Choosing operators to bound an observable: one C–O σ bond and two lone pairs of dihydroxycarbene with its C–O3 bond stretched to 1.75 Å

Dihydroxycarbene (CH₂O₂, SMILES O[C]O, with its heavy atoms numbered from the left), with its C–O3 bond stretched from 1.29 to 1.75 Å. We keep 6 electrons in 4 atom-centred combinations of RHF/6-31G orbitals, and freeze the other 18. They are 1 = sp(O3), 2 = sp(C), 3 = sp(C→O3), 4 = sp(O3→C).

Let a_p and b_p remove an up and a down electron from orbital p, and E_pq = a_p†a_q + b_p†b_q. Then H = Σ h_pq E_pq + ½ Σ (pq|rs) (E_pq E_rs − δ_qr E_ps) is defined by these rounded integrals, with h_pq = h_qp and (pq|rs) = (qp|rs) = (rs|pq). Any others are set to zero. That can drop small repulsion integrals. With that and the rounding, this H is only a model of the active space. Energies are in millihartree.
h11 = −3329, h22 = −2472, h33 = −2472, h44 = −3264, h12 = −34, h13 = −108, h14 = −350, h23 = −251, h24 = −45, h34 = −260
(11|11) = 891, (11|22) = 262, (11|33) = 320, (11|44) = 690, (22|22) = 670, (22|33) = 556, (22|44) = 307, (33|33) = 662, (33|44) = 411, (44|44) = 903
(13|13) = 5, (14|14) = 67, (23|23) = 77, (24|24) = 3, (34|34) = 13
(11|12) = 6, (11|13) = 16, (11|14) = −3, (11|23) = 44, (11|24) = −18, (11|34) = −16, (22|12) = −6, (22|13) = −14, (22|14) = 27, (22|23) = −17, (22|24) = 7, (22|34) = −14, (33|12) = −7, (33|13) = −22, (33|14) = 35, (33|23) = 44, (33|24) = 7, (33|34) = 5, (44|14) = 76, (44|23) = 58, (44|24) = −22, (44|34) = 11
(12|14) = −2, (13|14) = −11, (13|23) = −2, (14|23) = 9, (14|34) = 5, (23|24) = −8, (23|34) = 13

E₀ is the lowest energy of this finite-basis H for 6 electrons with total spin 0. ⟨H⟩ is linear in the moments γ_pq = ⟨E_pq⟩ and Γ(pq|rs) = ⟨E_pq E_rs⟩ − δ_qr γ_ps, the spin-free one- and two-electron reduced density matrices (RDMs). As H is real, we can take the state to be real, with γ_pq = γ_qp and Γ(pq|rs) = Γ(rs|pq) = Γ(qp|sr). Minimizing ⟨H⟩ over all values of the moments that meet a chosen set of necessary conditions is a semidefinite program, and gives a lower bound (the variational 2-RDM method, or bootstrap).

Our operators are the excitations E_pq, the triplet excitations M_pq = √6 b_p†a_q, the singlet pairs S_pq = b_q a_p + b_p a_q, the triplet pairs T_pq = √6 a_q a_p, the hole pairs S† and T†, and c_p = √2 a_p and c†. The square roots only clear fractions. Averaging a state over all directions of its spin leaves γ and Γ unchanged, so we always do so, for trial states too. Then γ and Γ determine the averages of our operators' products. Normal ordering gives
⟨M_pq†M_rs⟩ = 3δ_pr γ_qs − Γ(qp|rs) − 2Γ(qs|rp)
⟨S_pq†S_rs⟩ = Γ(pr|qs) + Γ(ps|qr)
⟨T_pq†T_rs⟩ = Γ(pr|qs) − Γ(ps|qr)
For holes, add 2δ_pq w_rs + 2δ_rs w_pq − δ_ps w_rq − δ_rq w_ps to each Γ(pq|rs), where w = δ − γ.

The N-representability conditions that we impose are:
- Sum rules, two for the number of electrons and one for the total spin: Σ γ_pp = 6, Σ_r Γ(pq|rr) = 5γ_pq and Σ_r Γ(pr|rq) = −γ_pq.
- Box bounds: 0 ≤ γ_pp ≤ 2, 0 ≤ Γ(pp|qq) ≤ 4, and any other γ is within ±1 and Γ within ±2.
- ⟨A†A⟩ ≥ 0 for each single operator A above.
- The square O†O has ⟨O†O⟩ ≥ 0 for every real combination O of the operators in a chosen basis, so that their moment matrix ⟨A†B⟩ is positive semidefinite. It has a block for each type of operator, and the constant 1 counts as type E. Complete blocks give the P (S, T), Q (S†, T†) and G (E, M) conditions. With only two holes, Q alone would already be exact.

This H is small enough to diagonalize, so we do that first. To make a trial state, we take the main kets of the exact lowest state, and optimize and round their amplitudes. This trial state, which we don't normalize, gives an upper bound. In its kets, pq creates the singlet pair a_p†b_q† + a_q†b_p†, and pp creates a_p†b_p†.
ψ = 200|11 22 44⟩ + 159|11 22 34⟩ + 69|11 22 33⟩ − 19|11 33 44⟩ − 8|11 24 33⟩ − 6|22 33 44⟩ − 5|13 22 44⟩ − 5|14 22 33⟩ − 4|11 23 44⟩
Its energy is U ≈ −11223.265, and its correlation energy, counted from the determinant of its most occupied natural orbitals, is 24. The orbitals hold 2.00, 1.99, 0.64 and 1.37 electrons. By the gap we mean U minus the lower bound, and by a gain or loss a rise or fall of the lower bound. We also solve with complete blocks beforehand, and use that bound and E₀ to judge our progress and decide when to stop.

We want to bound X = 0.5Γ(22|22) in the lowest state with this number and spin. It is the probability that orbital 2 holds two electrons, and is 0.99457 in ψ. That lowest state has ⟨H⟩ ≤ U, so we add that to the conditions, and find the least and the greatest X that they allow. We start from 33 operators, and drop 3 that add little to the energy's bound. That gives this basis:
Block E: all but E11
Block M: all but M11 and M33

We first find the interval that complete blocks allow, so that we can stop if ours gets nearly as narrow. At each step we look for single operators or groups of up to three that would rule out the solution at either end, and shortlist them by cheap estimates that use ψ. We try each candidate by solving for both ends again, and keep the one that narrows the interval most per operator. Those that we show or work through are picked afterwards: the winner, the best for each end and for the energy, and a sample that favours the better ones. We give each with the lowest eigenvalue that its block would have at each end's solution, and with what it would gain for the energy's own lower bound. The ends are rounded outwards, and their rises and falls follow from the rounded ends. Choices are made before rounding, and ties or very near ties are broken arbitrarily. Gains, losses and computed bounds follow from the rounded gaps, so a very small gain or loss shows as zero. Moments, matrix entries, weights and other diagnostics are each rounded from unrounded values, so they can disagree in the last digits, or show as zero when small. Numbers are computed in floating point unless they are called proved. Proved bounds are also rounded outwards, and the proof rounds U up. By the minimizer we mean the optimal moments, taken near their analytic centre if they aren't unique.

Step 1. Now 0.9185 ≤ X ≤ 0.9991, and the gap is 7.58. We try 10 candidates, and show 5.
The solution with the least X has Γ(22|22) = 1.84 (1.99 in ψ), Γ(23|23) = −0.25 (−0.08 in ψ; coefficient 77 in ⟨H⟩, counting every term with this moment), γ22 = 1.919, γ33 = 0.71 and Γ(33|33) = 0.16. For O = S22† + 0.3 S33†,
⟨O†O⟩ = [4 − 4γ22 + 2Γ(22|22)] + 0.09[4 − 4γ33 + 2Γ(33|33)] + 1.2Γ(23|23) = 0.004 + 0.133 − 0.300 = −0.163, against 0.070 in ψ.
add | eigenvalue at the least X | at the greatest | rise of the least X | fall of the greatest | gain for the energy
S11†, S22†, S44† | −0.22 | −0.018 | 0.0602 | 0.0011 | 6.53
S11†, S44† | −0.093 | −0.011 | 0.0173 | 0.0007 | 2.04
S22†, S33† | −0.16 | −0.0012 | 0.0556 | 0.0002 | 5.66
S22†, S44† | −0.19 | −0.0040 | 0.0452 | 0.0001 | 4.75
T12†, T24† | −0.015 | −0.0024 | 0.0034 | 0.0002 | 0.63
We keep S22† and S33†.

Step 2. Now 0.9741 ≤ X ≤ 0.9989, and the gap is 1.916. We try 16 candidates, and show 6.
The solution with the greatest X has Γ(14|14) = −0.025 (−0.009 in ψ; coefficient 67 in ⟨H⟩). For A = S11† and B = S44†,
⟨A†A⟩ = 4 − 4γ11 + 2Γ(11|11) = 0
⟨A†B⟩ = 2Γ(14|14) = −0.049, ⟨B†B⟩ = 4 − 4γ44 + 2Γ(44|44) = 0.20
So O = A + 0.2B has ⟨O†O⟩ = −0.012, against 0.0025 in ψ.
add | at the least | at the greatest | rise | fall | energy
M11 | −0.0024 | −0.00071 | 0.0006 | 0.0000 | 0.075
M33 | −0.0029 | −0.0011 | 0.0006 | 0.0000 | 0.075
S11† | −0.022 | −0.0074 | 0.0056 | 0.0008 | 0.919
S11†, S44† | −0.074 | −0.018 | 0.0167 | 0.0018 | 1.589
S14† | −0.0033 | −0.00013 | 0.0003 | 0.0000 | 0.002
T12†, T23†, T24† | −0.013 | −0.0036 | 0.0049 | 0.0004 | 0.599
We keep S11† and S44†.

Step 3. Now 0.99088 ≤ X ≤ 0.99704, and the gap is 0.327. We try 13 candidates, and show 7.
The solution with the least X has Γ(12|42) = −0.0035 (−0.0020 in ψ; coefficient 0 in ⟨H⟩) and Γ(14|44) = 0.013 (0.017 in ψ; coefficient 152 in ⟨H⟩). For A = S14†, B = S22† and C = S44†,
⟨A†A⟩ = 2 − γ11 − γ44 + Γ(11|44) + Γ(14|41) = 0
⟨A†B⟩ = 2Γ(12|42) = −0.0071, ⟨B†B⟩ = 4 − 4γ22 + 2Γ(22|22) = 0.021
⟨A†C⟩ = −2γ14 + 2Γ(14|44) = 0.008, ⟨B†C⟩ = 2Γ(24|24) = −0.063, ⟨C†C⟩ = 4 − 4γ44 + 2Γ(44|44) = 0.19
So O = A + 0.9B + 0.3C has ⟨O†O⟩ = −0.0079, against 0.0031 in ψ.
add | at the least | at the greatest | rise | fall | energy
M11 | −0.0048 | −0.0033 | 0.00089 | 0.00050 | 0.131
S12† | −0.0012 | −0.0014 | 0.00011 | 0.00004 | 0.008
S13† | −0.0032 | −0.0022 | 0.00118 | 0.00071 | 0.171
S14† | −0.0052 | −0.0033 | 0.00165 | 0.00077 | 0.201
S34† | −0.0039 | −0.0014 | 0.00060 | 0.00009 | 0.046
T13†, T14†, T34† | −0.0053 | −0.0037 | 0.00224 | 0.00113 | 0.257
T13†, T34† | −0.0029 | −0.0021 | 0.00061 | 0.00037 | 0.084
We keep S14†, which puts a singlet pair into sp(O3) and sp(O3→C).

Step 4. Now 0.99253 ≤ X ≤ 0.99627, and the gap is 0.126. We try 13 candidates, and show 8.
The solution with the least X has this moment matrix. For A = T12†, B = T23† and C = T14†,
⟨A†A⟩ = 6 − 3γ11 − 3γ22 + Γ(11|22) − Γ(12|21) = 0
⟨A†B⟩ = 3γ13 + Γ(12|23) − Γ(13|22) = −0.0025, ⟨B†B⟩ = 6 − 3γ22 − 3γ33 + Γ(22|33) − Γ(23|32) = 0
⟨A†C⟩ = −3γ24 + Γ(11|24) − Γ(12|41) = 0.0016, ⟨B†C⟩ = Γ(12|43) − Γ(13|42) = −0.0001, ⟨C†C⟩ = 6 − 3γ11 − 3γ44 + Γ(11|44) − Γ(14|41) = 0
So O = A + 0.8B − 0.5C has ⟨O†O⟩ = −0.0055, against 0 in ψ.
add | at the least | at the greatest | rise | fall | energy
M33 | −0.00094 | −0.00088 | 0.00033 | 0.00020 | 0.031
S13† | −0.0011 | −0.00090 | 0.00085 | 0.00046 | 0.070
S23† | −0.0024 | −0.00093 | 0.00068 | 0.00027 | 0.051
S24† | −0.0026 | −0.0015 | 0.00101 | 0.00038 | 0.072
S34† | −0.0051 | −0.0029 | 0.00104 | 0.00043 | 0.075
T12†, T13†, T23† | −0.0029 | −0.0022 | 0.00115 | 0.00069 | 0.093
T12†, T14†, T23† | −0.0029 | −0.0019 | 0.00107 | 0.00056 | 0.084
T14†, T34† | −0.0025 | −0.0019 | 0.00070 | 0.00042 | 0.064
We keep S34†, which puts a singlet pair into sp(C→O3) and sp(O3→C).

Step 5. Now 0.99357 ≤ X ≤ 0.99584, and the gap is 0.051. We try 12 candidates, and show 6.
The solution with the least X has Γ(33|34) = 0.2255 (0.2274 in ψ; coefficient 10 in ⟨H⟩) and Γ(13|23) = 0.0014 (0.0000 in ψ; coefficient −4 in ⟨H⟩). For A = S12†, B = S34† and C = S33†,
⟨A†A⟩ = 2 − γ11 − γ22 + Γ(11|22) + Γ(12|21) = 0.0002
⟨A†B⟩ = Γ(13|24) + Γ(14|23) = −0.0001, ⟨B†B⟩ = 2 − γ33 − γ44 + Γ(33|44) + Γ(34|43) = 1.0524
⟨A†C⟩ = 2Γ(13|23) = 0.0028, ⟨B†C⟩ = −2γ34 + 2Γ(33|34) = −1.3248, ⟨C†C⟩ = 4 − 4γ33 + 2Γ(33|33) = 1.6677
So O = A − 0.82B − 0.66C has ⟨O†O⟩ = −0.0032, against 0.00011 in ψ.
add | at the least | at the greatest | rise | fall | energy
M33 | −0.00061 | −0.00050 | 0.00029 | 0.00019 | 0.019
S12† | −0.0020 | −0.0022 | 0.00068 | 0.00046 | 0.038
T12†, T13†, T24† | −0.0011 | −0.0011 | 0.00058 | 0.00039 | 0.034
T13†, T24† | −0.0010 | −0.0010 | 0.00029 | 0.00020 | 0.019
T13†, T24†, T34† | −0.0011 | −0.0011 | 0.00058 | 0.00039 | 0.034
T14†, T23† | −0.0014 | −0.0013 | 0.00032 | 0.00024 | 0.022
We keep S12†, which puts a singlet pair into sp(O3) and sp(C).

Step 6. Now 0.994254 ≤ X ≤ 0.995375, and the gap is 0.013. We try 11 candidates, and show 8.
The solution with the least X has Γ(11|13) = −0.0051 (−0.0043 in ψ; coefficient 32 in ⟨H⟩) and γ14 = 0.0108 (0.0100 in ψ; coefficient −700 in ⟨H⟩). For A = M11, B = M13 and C = M14,
⟨A†A⟩ = 3γ11 − 3Γ(11|11) = 0.00347
⟨A†B⟩ = 3γ13 − 3Γ(11|13) = 0.00250, ⟨B†B⟩ = 3γ33 − 2Γ(11|33) − Γ(13|31) = 0.00427
⟨A†C⟩ = 3γ14 − 3Γ(11|14) = 0.00204, ⟨B†C⟩ = 3γ34 − 2Γ(11|34) − Γ(13|41) = −0.00165, ⟨C†C⟩ = 3γ44 − 2Γ(11|44) − Γ(14|41) = 0.00435
So O = A − 0.8B − 0.8C has ⟨O†O⟩ = −0.00039, against 0.000005 in ψ.
add | at the least | at the greatest | rise | fall | energy
M11 | −0.00036 | −0.00033 | 0.000074 | 0.000057 | 0.003
M33 | −0.00033 | −0.00030 | 0.000074 | 0.000057 | 0.003
S13† | −0.00029 | −0.00027 | 0.000074 | 0.000057 | 0.003
S23† | −0.00030 | −0.00024 | 0.000074 | 0.000057 | 0.003
S24† | −0.000087 | −0.000071 | 0.000074 | 0.000057 | 0.003
T12†, T13† | −0.00016 | −0.00015 | 0.000070 | 0.000057 | 0.003
T14†, T23† | −0.00010 | −0.000081 | 0.000041 | 0.000032 | 0.002
T24†, T34† | −0.00016 | −0.00015 | 0.000070 | 0.000057 | 0.003
We keep M11, which flips the spin in sp(O3).

We have added 8 operators. We stop here, because little is left to gain in this way. A greedy search for the energy's bound, in which we allow larger groups, would have added the same ones.
basis | least X | greatest X | energy's gap
chosen for X | 0.99432 | 0.99532 | 0.010
complete | 0.99432 | 0.99532 | 0.010

For a proof, we bound H + fX from below with our basis, where 1/|f| is about the multiplier of the energy condition at each end. The certificates, rounded to rational numbers and verified in exact arithmetic, prove that in every state with this number and spin:
⟨H⟩ + 38X ≥ −11185.4804, so ⟨H⟩ ≤ −11223.2648 gives X ≥ 0.99432.
⟨H⟩ − 43X ≥ −11266.0636, so ⟨H⟩ ≤ −11223.2648 gives X ≤ 0.99533.
So we have proved 0.99432 ≤ X ≤ 0.99533 in the lowest state of this H with this number and spin. The exact state from our earlier diagonalization has X ≈ 0.99484.